Glauber dynamics of the hard-core gas on the square bilayer

Every site of the square bilayer (each site has 4 in-plane bonds and 1 interlayer bond) has a particle (●) or none (○). A configuration's weight has a factor 0 per bond with both ends occupied and 2/3 per particle. At rate 1 each site is redrawn given the rest. Bound the generator's least nonzero decay rate Δ, for all large periodic systems whose sides are multiples of 6 cells.

All bounds and ranges are rounded outwards (lower limits down, upper ones up).

Dobrushin's bound. A one-site difference between two coupled copies heals at rate 1. It spreads to a neighbour no faster than its influence, the total variation by which it changes that neighbour's law. So Δ ≥ 1 − Σ influence. Throughout, outside neighbours are treated as independent, even if shared or adjacent, which only adds cases. A site's law, as one neighbour (the partner) changes, with one row for each value of its odds:
other neighbours | odds ●:○ without the partner | P(●) if the partner is ●, ○ | influence
in-plane bond:
in-plane ●●●, interlayer ● | 0:1 | 0, 0 | 0
in-plane ○○○, interlayer ○ | 2:3 | 0, 2/5 | 2/5
interlayer bond:
in-plane ●●●● | 0:1 | 0, 0 | 0
in-plane ○○○○ | 2:3 | 0, 2/5 | 2/5
Here 1 − (4·2/5 + 1·2/5) is −1, so it fails.

Pairs. Minus the generator is a sum H of projectors hₓ = 1 − (conditional average over site x), which commute unless adjacent, so H² ≥ H + Σ{h,h′} over bonds. Also {h,h′} ≥ −c(h + h′), with c the two sites' maximal correlation given the rest. The largest distinct values:
bond | their odds without each other | joint weights | c²
in-plane | 2:3, 2:3 | [[0,2], [2,3]] | 4²/(2·5·2·5) = 4/25
interlayer | 2:3, 2:3 | [[0,2], [2,3]] | 4²/(2·5·2·5) = 4/25
So the largest c on each bond equals the largest influence, and this gains nothing on Dobrushin.

Clusters. A semidefinite program shares the products in H² among the bonds and the connected sets of k sites, so that each set's Σb{h,h′} + Σah is ≥ 0 for every boundary. Then Δ ≥ 1 − Σa, summed over the sets that contain a site.
k | shapes | boundary cases | Δ ≥ (each a constant) | Δ ≥ (each a depends on the neighbours) | unknowns in the latter | seconds
2 | 2 | 4 | fails (≈ −1.0) | fails (≈ −1.0) | 2 | 0.01
3 | 2 | 16 | fails (≈ −0.59) | fails (≈ −0.59) | 12 | 0.02
4 | 7 | 66 | fails (≈ −0.30) | fails (≈ −0.30) | 42 | 0.1
5 | 13 | 305 | fails (≈ −0.15) | fails (≈ −0.15) | 146 | 0.7

Upper bound. Δ ≤ ⟨H²⟩/⟨H⟩ for any test function. Take Σεₓuₓ, with u = 1, 0 on ●, ○ and ε alternating in sign. With dₓ = hₓuₓ, the ratio is 1 + 2Σ_bonds Re(ε*ε′)⟨dd′⟩/Σ_sites |ε|²⟨d²⟩. Each average lies between its extremes over all boundary conditions of a surrounding patch:
patch | ⟨d²⟩ | ⟨dd′⟩ in-plane | ⟨dd′⟩ interlayer | Δ ≤
10 sites (0.02 s) | 0.029 to 0.241 | 0.0035 to 0.0686 | 0.004 to 0.0686 | 0.926
14 sites (0.05 s) | 0.029 to 0.229 | 0.0035 to 0.0686 | 0.004 to 0.0686 | 0.922
20 sites (1 s) | 0.029 to 0.179 | 0.0035 to 0.0531 | 0.004 to 0.051 | 0.900
Per cell, the last is 1 + (−8·0.0035 − 2·0.004)/(2·0.179). So Δ ≤ 0.900, and none of these lower bounds is positive.